Three polarized electrons on a sphere around a monopole

Three polarized electrons move on a continuous sphere of radius R = 8 bohr, pierced evenly by six flux quanta (all Landau levels, no Zeeman term). In units of R and ħ²/mR², and with kinetic momenta π, H = Σ½πᵢ² + ΣV over three pairs, with V = 8/r along the chord r. E is the lowest level with L = 0.

Bounds are rounded outwards (lower ones down, upper ones up). Gaps come from the printed numbers.

Shells l = 3, 4, 5, 6, … have energies 1.5, 5.5, 10.5, 16.5, … This symmetry first occurs in the configuration (3)³, and has 1, 1, 1, 1, 1, 1, 1, … multiplets at kinetic energies 4.5, 12.5, 13.5, 17.5, 21.5, 22.5, 23.5, … So r ≤ 2 gives E ≥ 4.5 + 3 × 4 = 16.5.

In Legendre polynomials 1/r = ΣPₖ and r = 4/3 − (4/5)P₁ − (4/21)P₂ − (4/45)P₃ − (4/77)P₄ − … By exchange symmetry and angular momentum J, that state and the first of some other symmetries have these numbers of pairs.
pair | J | ⟨1/r⟩ = ⟨P₀⟩ + ⟨P₁⟩ + … | ⟨r⟩ | L = 0 | L = 2 | L = 3 | L = 4
(3)², antisymmetric | 1 | 1 − 11/16 + 5/16 − 1/12 + 1/132 + … = 315/572 | 119/65 | 0 | 9/7 | 3/14 | 11/14
(3)², antisymmetric | 3 | 1 − 3/8 − 5/72 + 1/12 − 1/132 + … = 1615/2574 | 1.6397 | 3 | 2/3 | 2 | 2/3
(3)², antisymmetric | 5 | 1 + 3/16 − 25/144 − 1/12 − 17/1452 + … ≈ 0.91833 | 1.2244 | 0 | 22/21 | 11/14 | 65/42
For L = 0, first order is 4.5 + 8 × (1.8823), so E ≤ 19.559. Bazley's V ≥ Π(ΠV⁻¹Π)⁻¹Π, with Π projecting on this configuration, puts 1/⟨r⟩ for ⟨1/r⟩, giving 4.5 + 8 × (1.8296) ≈ 19.137, but the untouched levels start at 12.5, so only that much is proved.

Projecting V + c on all products under a kinetic cut leaves the others above cut − 3c. For example 1/(V + 10) ≈ 0.0601 − 0.0174P₁ − 0.00983P₂ − 0.00628P₃ − … Against Rayleigh–Ritz there, relative to the Coulomb shift 14.9:
cut | multiplets | c | lower | upper | gap | time
21.5 | 4 | 0.6 | 19.4464 | 19.4529 | 0.044% | 80 ms
32.5 | 10 | 4.3 | 19.44927 | 19.44993 | 0.0044% | 0.26 s
49.5 | 22 | 10 | 19.449612 | 19.449700 | 0.00059% | 2.4 s
At the last cut c = 0 would give 19.449534. Altogether 19.449612 ≤ E ≤ 19.449700. In the trial state's main configurations, the projected (and trial) state has weight 0.989 (0.989) in (3)³ and 0.009 (0.009) in (3)(4)², and its pairs average P₁ ≈ −0.393 (−0.393), P₂ ≈ −0.075 (−0.075) and P₃ ≈ 0.111 (0.111).

The same method encloses those other symmetries' lowest levels.
symmetry | first in | first order | lowest level | against E
L = 2 | (3)³ | 4.5 + 8 × (0.7080 + 0.4183 + 0.9621) ≈ 21.207 | [20.3860, 20.3876] | 0.936300 to 0.937988 above
L = 3 | (3)³ | 4.5 + 8 × (0.1180 + 1.2549 + 0.7215) ≈ 21.255 | [20.4485, 20.4497] | 0.998800 to 1.000088 above
L = 4 | (3)³ | 4.5 + 8 × (0.4327 + 0.4183 + 1.4212) ≈ 22.678 | [21.4088, 21.4109] | 1.959100 to 1.961288 above